Temple's inequality by Wick ordering in two dimensions

(a) A particle in two dimensions has H = −∇² + V with V = x⁴/5 + x²y²/10 + y⁴ + xy²/2 + x² + y² (ħ²/2m = 1). E₀ is its lowest energy. Enclose E₀ from the mean and variance of H in a Gaussian.
(b) As in (a), with V = x⁴/5 + x²y²/5 + y⁴ + xy²/2 + x² + y².
(c) As in (a), with V = x⁴/5 + x²y² + y⁴ + xy²/2 + x² + y².

Bounds are rounded outwards (lower ones down, upper ones up), and energy variances are rounded up. Gaps and percentages come from the rounded numbers as printed.

(a) The ground state is unchanged by every reversal of coordinates that keeps V; let E₁ be the next such level. With V₀ = 16x²/9 + 16y²/9,
  V − V₀ = (1/5)(x² + y²/4 − 22/9)² + (79/80)(y² + 20x/79 − 64/237)² + (54/395)(x + 40/81)² − 316/243
V₀'s first such excited state is the one that grows as x times its Gaussian, at 4/3 + 4/3 + 8/3 = 16/3, so E₁ ≥ 16/3 − 316/243 > 4 = ρ. If E₁ ≥ ρ, then (H − E₀)(H − ρ) ≥ 0, so a state of mean energy η < ρ and variance σ² gives Temple's bounds η − σ²/(ρ − η) ≤ E₀ ≤ η.

If a Gaussian φ² gives x the variance α, the Wick powers :x²: = x² − α, :x³: = x³ − 3αx and :x⁴: = x⁴ − 6αx² + 3α² are orthogonal, with ⟨(:xⁿ:)²⟩ = n!αⁿ. Mixed powers are their products. In them, the constant term of Hφ/φ is η and the rest gives σ².

Take φ = e^(−x²/2 − y²), with variances (1/2, 1/4). Then
  Hφ/φ = x⁴/5 + x²y²/10 + y⁴ + xy²/2 − 3y² + 3
    = (1/5):x⁴: + (1/10):x²y²: + :y⁴: + (1/2):xy²: + (5/8):x²: − (29/20):y²: + (1/8):x: + 13/5
  σ² = (1/5)²(3/2) + (1/10)²(1/16) + (3/32) + (1/2)²(1/16) + (5/8)²(1/2) + (29/20)²(1/8) + (1/8)²(1/2) ≤ 0.636
with 41% of that from :y²:. So η = 13/5 and E₀ ≥ 13/5 − 0.636/(4 − 13/5) = 751/350 > 2.145.

Take φ = e^(−2x²/3 − 5y²/6), with variances (3/8, 3/10). Then
  Hφ/φ = x⁴/5 + x²y²/10 + y⁴ + xy²/2 − 7x²/9 − 16y²/9 + 3
    = (1/5):x⁴: + (1/10):x²y²: + :y⁴: + (1/2):xy²: − (67/225):x²: + (43/720):y²: + (3/20):x: + 813/320
  σ² = (1/5)²(243/512) + (1/10)²(81/1600) + (243/1250) + (1/2)²(27/400) + (67/225)²(9/32) + (43/720)²(9/50) + (3/20)²(3/8) ≤ 0.265
with 73% of that from :y⁴:. So η = 813/320 and E₀ ≥ 813/320 − 0.265/(4 − 813/320) = 70507/29888 > 2.359.

So 2.359 ≤ E₀ ≤ 2.541, a gap of 7.2% of the zero-point energy. Numerically (uncertified) E₀ ≈ 2.5176. On the same scale the lower bounds 2.145 and 2.359 miss it by 15% and 6.3%, and the upper bounds 2.600 and 2.541 by 3.3% and 0.93%.

(b) With V₀ = 16x²/9 + 16y²/9,
  V − V₀ = (1/5)(x² + y²/2 − 79/36)² + (19/20)(y² + 5x/19 − 61/342)² + (13/380)(x + 305/234)² − 5905/5616
V₀'s first such excited state is the one that grows as x times its Gaussian, at 4/3 + 4/3 + 8/3 = 16/3, so E₁ ≥ 16/3 − 5905/5616 > 21/5 = ρ.

Take φ = e^(−x²/2 − y²), with variances (1/2, 1/4). Then
  Hφ/φ = x⁴/5 + x²y²/5 + y⁴ + xy²/2 − 3y² + 3
    = (1/5):x⁴: + (1/5):x²y²: + :y⁴: + (1/2):xy²: + (13/20):x²: − (7/5):y²: + (1/8):x: + 209/80
  σ² = (1/5)²(3/2) + (1/5)²(1/16) + (3/32) + (1/2)²(1/16) + (13/20)²(1/2) + (7/5)²(1/8) + (1/8)²(1/2) ≤ 0.636
with 39% of that from :y²:. So η = 209/80 and E₀ ≥ 209/80 − 0.636/(21/5 − 209/80) > 2.211.

Take φ = e^(−2x²/3 − 5y²/6), with variances (3/8, 3/10). Then
  Hφ/φ = x⁴/5 + x²y²/5 + y⁴ + xy²/2 − 7x²/9 − 16y²/9 + 3
    = (1/5):x⁴: + (1/5):x²y²: + :y⁴: + (1/2):xy²: − (241/900):x²: + (7/72):y²: + (3/20):x: + 4083/1600
  σ² = (1/5)²(243/512) + (1/5)²(81/1600) + (243/1250) + (1/2)²(27/400) + (241/900)²(9/32) + (7/72)²(9/50) + (3/20)²(3/8) ≤ 0.263
with 74% of that from :y⁴:. So η = 4083/1600 and E₀ ≥ 4083/1600 − 0.263/(21/5 − 4083/1600) > 2.392.

So 2.392 ≤ E₀ ≤ 2.552, a gap of 6.3% of the zero-point energy. Numerically (uncertified) E₀ ≈ 2.5301. On the same scale the lower bounds 2.211 and 2.392 miss it by 13% and 5.5%, and the upper bounds 2.613 and 2.552 by 3.3% and 0.87%.

(c) With V₀ = 16x²/9 + 25y²/9,
  V − V₀ = (1/5)(x² + 15y²/8 − 35/18)² + (19/64)(y² − 164/171)² + (1/4)(xy + y)² − 176/171
V₀'s first such excited state is the one that grows as x times its Gaussian, at 4/3 + 5/3 + 8/3 = 17/3, so E₁ ≥ 17/3 − 176/171 > 23/5 = ρ.

Take φ = e^(−x²/2 − y²), with variances (1/2, 1/4). Then
  Hφ/φ = x⁴/5 + x²y² + y⁴ + xy²/2 − 3y² + 3
    = (1/5):x⁴: + :x²y²: + :y⁴: + (1/2):xy²: + (17/20):x²: − :y²: + (1/8):x: + 217/80
  σ² = (1/5)²(3/2) + (1/16) + (3/32) + (1/2)²(1/16) + (17/20)²(1/2) + (1/8) + (1/8)²(1/2) ≤ 0.726
with 50% of that from :x²:. So η = 217/80 and E₀ ≥ 217/80 − 0.726/(23/5 − 217/80) > 2.327.

Take φ = e^(−5x²/8 − 7y²/8), with variances (2/5, 2/7). Then
  Hφ/φ = x⁴/5 + x²y² + y⁴ + xy²/2 − 9x²/16 − 33y²/16 + 3
    = (1/5):x⁴: + :x²y²: + :y⁴: + (1/2):xy²: + (569/2800):x²: + (29/560):y²: + (1/7):x: + 32351/12250
  σ² = (1/5)²(384/625) + (64/1225) + (384/2401) + (1/2)²(16/245) + (569/2800)²(8/25) + (29/560)²(8/49) + (1/7)²(2/5) ≤ 0.275
with 58% of that from :y⁴:. So η = 32351/12250 and E₀ ≥ 32351/12250 − 0.275/(23/5 − 32351/12250) > 2.500.

So 2.500 ≤ E₀ ≤ 2.641, a gap of 5.4% of the zero-point energy. Numerically (uncertified) E₀ ≈ 2.6214. On the same scale the lower bounds 2.327 and 2.500 miss it by 11% and 4.6%, and the upper bounds 2.713 and 2.641 by 3.5% and 0.75%.